A waveguide of width 5 with three bulges

x | 0 | 3 | 9 | 13 | 15 | 17 | 21 | 22 | 26 | 28 | 30 | 32
ceiling | 5 | 6 | 9 | 8 | 10 | 10 | 7 | 4 | 3 | 6 | 3 | 5
floor | 0 | 0 | 0 | 0 | 0 | 0 | 0 | 0 | 0 | 0 | 0 | 0

Two hard walls run straight between these heights, and level beyond them. Bound the eigenvalues λₙ of −∇² below the continuum.

Bounds are rounded outwards (lower ones down, upper ones up), and all levels with the potential V are rounded down. Gaps and percentages come from the printed numbers.

The continuum's edge is π²/25 = 0.3947842. A cross-section of width w costs at least V = π²/w², so the lowest level of −f″ + Vf is a lower bound. Trial states f(x) times the local transverse ground state instead see W = V + (π²(a² + ab + b²)/3 + (a − b)²/4)/w², where a and b are the floor's and ceiling's slopes. So every level of −f″ + Wf is an upper bound (Born–Huang).

x | w | a, b | Ww²
0 to 3 | 5 to 6 | 0, 1/3 | 28π²/27 + 1/36 = 10.26
3 to 9 | 6 to 9 | 0, 1/2 | 13π²/12 + 1/16 = 10.75
9 to 13 | 9 to 8 | 0, −1/4 | 49π²/48 + 1/64 = 10.09
13 to 15 | 8 to 10 | 0, 1 | 4π²/3 + 1/4 = 13.41
15 to 17 | 10 | 0, 0 | π² = 9.870
17 to 21 | 10 to 7 | 0, −3/4 | 19π²/16 + 9/64 = 11.86
21 to 22 | 7 to 4 | 0, −3 | 4π² + 9/4 = 41.73
22 to 26 | 4 to 3 | 0, −1/4 | 49π²/48 + 1/64 = 10.09
26 to 28 | 3 to 6 | 0, 3/2 | 7π²/4 + 9/16 = 17.83
28 to 30 | 6 to 3 | 0, −3/2 | 7π²/4 + 9/16 = 17.83
30 to 32 | 3 to 5 | 0, 1 | 4π²/3 + 1/4 = 13.41

At the energy edge − κ², the solution that decays on the left starts with f′/f = κ. By Sturm, a level lies lower exactly if f has a node or ends with f′/f < −κ. In unit steps, integrate with each step's least V at κ = 0.51, and with its largest W at κ = 0.46. The integration carries unrounded values.

to x | w there | least V | f′/f | largest W | f′/f
1 | 16/3 | 0.347 | 0.480 | 0.411 | 0.470
2 | 17/3 | 0.307 | 0.442 | 0.361 | 0.442
3 | 6 | 0.274 | 0.405 | 0.320 | 0.402
4 | 13/2 | 0.234 | 0.360 | 0.299 | 0.370
5 | 7 | 0.201 | 0.314 | 0.255 | 0.323
6 | 15/2 | 0.175 | 0.271 | 0.219 | 0.272
7 | 8 | 0.154 | 0.229 | 0.191 | 0.220
8 | 17/2 | 0.137 | 0.188 | 0.168 | 0.168
9 | 9 | 0.122 | 0.147 | 0.149 | 0.114
10 | 35/4 | 0.122 | 0.117 | 0.132 | 0.055
11 | 17/2 | 0.129 | 0.099 | 0.140 | 0.010
12 | 33/4 | 0.137 | 0.092 | 0.148 | −0.025
13 | 8 | 0.145 | 0.094 | 0.158 | −0.052
14 | 9 | 0.122 | 0.074 | 0.210 | −0.027
15 | 10 | 0.099 | 0.035 | 0.166 | −0.046
16 | 10 | 0.099 | −0.001 | 0.099 | −0.139
17 | 10 | 0.099 | −0.038 | 0.099 | −0.264
18 | 37/4 | 0.099 | −0.077 | 0.139 | −0.423
19 | 17/2 | 0.115 | −0.105 | 0.164 | −0.771
20 | 31/4 | 0.137 | −0.115 | 0.197 | −3.245
21 | 7 | 0.164 | −0.097 | 0.242 | node
22 | 4 | 0.201 | −0.035 | 2.608 | –
23 | 15/4 | 0.617 | 0.394 | 0.718 | –
24 | 7/2 | 0.702 | 0.655 | 0.824 | –
25 | 13/4 | 0.806 | 0.785 | 0.955 | –
26 | 3 | 0.934 | 0.875 | 1.121 | –
27 | 9/2 | 0.487 | 0.667 | 1.982 | –
28 | 6 | 0.274 | 0.489 | 0.881 | –
29 | 9/2 | 0.274 | 0.424 | 0.881 | –
30 | 3 | 0.487 | 0.536 | 1.982 | –
31 | 4 | 0.617 | 0.651 | 1.490 | –
32 | 5 | 0.395 | 0.557 | 0.838 | –

The first ends above −0.51 with no node, so no level is below 0.1346. The second has a node, so λ₁ ≤ 0.1832. These and finer steps give these levels, where with V only the first is a bound:

step | levels with V | with W
1 | 0.1433, 0.2128, 0.3136 | 0.1783, 0.2562, 0.3712
1/4 | 0.1487, 0.2200, 0.3249 | 0.1708, 0.2460, 0.3591
1/32 | 0.1504, 0.2223, 0.3284 | 0.1688, 0.2433, 0.3557

Cutting off a lead 1.5 widths down with a Robin wall of coefficient κ leaves a tail that costs at least its threshold minus κ². So λₙ is at least the smaller of that and the cut region's n-th level, which finite elements bound by Lehmann–Goerisch. The same functions, with tails that decay at the rate κ, give upper bounds. Binding is the edge minus the upper bound.

n | κ | lower | upper | binding/edge | gap/binding
1 | 0.4836 | 0.160794 | 0.160795 | 59.3% | 0.00043%
2 | 0.3963 | 0.237671 | 0.237673 | 39.8% | 0.0013%
3 | 0.2181 | 0.347173 | 0.347176 | 12.1% | 0.0063%

Neumann cuts at x = 0 and 32 leave level 4 at or above 0.4398, so exactly three levels lie below the edge. Of the binding energies of the first three, in steps of 1/32, V gives 104%, 110% and 139%, and W gives 97%, 96% and 82%.